One- and two-photon Jaynes–Cummings model with a Stark term: bounds on ⟨σz⟩

A doublet (σz = ±1, σ₊ = σ₋† = |↑⟩⟨↓|) couples to an untruncated oscillator a. In units of a's quantum,
H = a†a + 0.5σz + 0.1σz a†a + 0.6(a²σ₊ + a†²σ₋) + (aσ₊ + a†σ₋).
Enclose ⟨σz⟩ in the lowest of the states that H connects to |1,↓⟩ (one quantum).

Bounds are rounded outwards (lower ones down, upper ones up), and pivots are rounded down. Widths come from the printed numbers.

a²σ₊ annihilates |1,↓⟩, and aσ₊ and a†²σ₋ alternately generate |1,↓⟩, |0,↑⟩, |2,↓⟩, |1,↑⟩, |3,↓⟩, …. In this chain d(n) = ⟨n|H|n⟩ and β(n) = ⟨n−1|H|n⟩², counting sites from 0.
|j+1,↓⟩: d(2j) = (j+1) − 0.5 − 0.1(j+1) = 0.9j + 0.4, β(2j) = 0.36j(j+1).
|j,↑⟩: d(2j+1) = j + 0.5 + 0.1j = 1.1j + 0.5, β(2j+1) = j+1.
Thus d = 0.4, 0.5, 1.3, 1.6, 2.2, 2.7, 3.1, 3.8, … and β = 0, 1, 0.72, 2, 2.16, 3, 4.32, 4, ….

The lowest state is a trial state for H + εσz, whose lowest level therefore obeys E(ε) ≤ E(0) + ε⟨σz⟩. So E(0) is needed from above, and E(±ε) from below. The state ψ = (71, −100, 95, −95, 78, −64, 50, −35, 26, −17, 12, −7, 5, −2, 1) has Σψ² = 48184 and Σdψ² = 2016.4 + 5000 + 11732.5 + 14440 + 13384.8 + 11059.2 + 7750 + 4655 + 2704 + 1416.1 + 705.6 + 294 + 145 + 28.4 + 6.7 = 75337.7, and the links subtract 2(Σ|ψ(n−1)ψ(n)|√β(n)) ≥ 124180, so ⟨H⟩ ≤ (75337.7 − 124180)/48184 ≤ −1.0136. Its own value of σz, (−5041 + 10000 − 9025 + 9025 − 6084 + 4096 − 2500 + 1225 − 676 + 289 − 144 + 49 − 25 + 4 − 1)/48184 ≈ 0.0247, is no bound.

For ε = 0.05, d(2j) = 0.9j + 0.35 and d(2j+1) = 1.1j + 0.55. For any weight q > 0, a link can lower the energy by at most qψ(n)² + (β/q)ψ(n−1)², by a completed square. So H ≥ diag R, with R(n) = d(n) − q(n) − β(n+1)/q(n+1) and q(0) = 0. The weights q(2j) = 0.64(j+1) and q(2j+1) = 0.5(j+1) give, for n ≥ 1,
R(2j) = 0.9j + 0.35 − 0.64(j+1) − 2 = 0.26j − 2.29,
R(2j+1) = 1.1j + 0.55 − 0.5(j+1) − 0.5625(j+1) = 0.0375j − 0.5125.
Beyond site 14, R(n) ≥ R(15) = −0.25 ≥ x = −1.0132, so there the pivots of H − x, eliminated inwards by p(n) = d(n) − x − β(n+1)/p(n+1), are at least q(n). From q(15) = 4, rounding down:
p(14): 7.6632 − 8/4 → 5.6632
p(13): 8.1632 − 20.16/5.6632 → 4.6033
p(12): 6.7632 − 7/4.6033 → 5.2425
p(11): 7.0632 − 15.12/5.2425 → 4.179
p(10): 5.8632 − 6/4.179 → 4.4274
p(9): 5.9632 − 10.8/4.4274 → 3.5238
p(8): 4.9632 − 5/3.5238 → 3.5442
p(7): 4.8632 − 7.2/3.5442 → 2.8317
p(6): 4.0632 − 4/2.8317 → 2.6506
p(5): 3.7632 − 4.32/2.6506 → 2.1333
p(4): 3.1632 − 3/2.1333 → 1.7569
p(3): 2.6632 − 2.16/1.7569 → 1.4337
p(2): 2.2632 − 2/1.4337 → 0.8682
p(1): 1.5632 − 0.72/0.8682 → 0.7338
p(0): 1.3632 − 1/0.7338 → 0.0004
All are positive, so E(0.05) ≥ −1.0132.

For ε = −0.05, d(2j) = 0.9j + 0.45 and d(2j+1) = 1.1j + 0.45. The same q gives R(2j) = 0.26j − 2.19 and R(2j+1) = 0.0375j − 0.6125. Beyond site 14, R(n) ≥ R(15) = −0.35 ≥ x = −1.0159, and from q(15) = 4:
p(14): 7.7659 − 8/4 → 5.7659
p(13): 8.0659 − 20.16/5.7659 → 4.5694
p(12): 6.8659 − 7/4.5694 → 5.3339
p(11): 6.9659 − 15.12/5.3339 → 4.1312
p(10): 5.9659 − 6/4.1312 → 4.5135
p(9): 5.8659 − 10.8/4.5135 → 3.473
p(8): 5.0659 − 5/3.473 → 3.6262
p(7): 4.7659 − 7.2/3.6262 → 2.7803
p(6): 4.1659 − 4/2.7803 → 2.7272
p(5): 3.6659 − 4.32/2.7272 → 2.0818
p(4): 3.2659 − 3/2.0818 → 1.8248
p(3): 2.5659 − 2.16/1.8248 → 1.3822
p(2): 2.3659 − 2/1.3822 → 0.9189
p(1): 1.4659 − 0.72/0.9189 → 0.6823
p(0): 1.4659 − 1/0.6823 → 0.0002
So E(−0.05) ≥ −1.0159.

Hence ⟨σz⟩ ≥ (−1.0132 + 1.0136)/0.05 = 0.008 and ⟨σz⟩ ≤ (−1.0136 + 1.0159)/0.05 = 0.046. With more digits in the energies:
last site kept | ε | lower | upper | width/range of σz
7 | ±0.1 | −3.09 | 1.09 | 2.1
7 | ±0.01 | −21.9 | 19.9 | 21
7 | ±0.001 | −210 | 208 | 209
14 | ±0.1 | 0.003 | 0.052 | 0.025
14 | ±0.01 | 0.011 | 0.044 | 0.017
14 | ±0.001 | −0.12 | 0.17 | 0.15
25 | ±0.1 | 0.004 | 0.051 | 0.024
25 | ±0.01 | 0.0251 | 0.0297 | 0.0023
25 | ±0.001 | 0.02715 | 0.02762 | 2.4e-4

The curvature −E″(0) ≈ 0.45 adds about 0.45|ε| to the width at small ε, while errors in the energies are divided by |ε|. From the row with last site 25 and ε = ±0.001, 0.02715 ≤ ⟨σz⟩ ≤ 0.02762.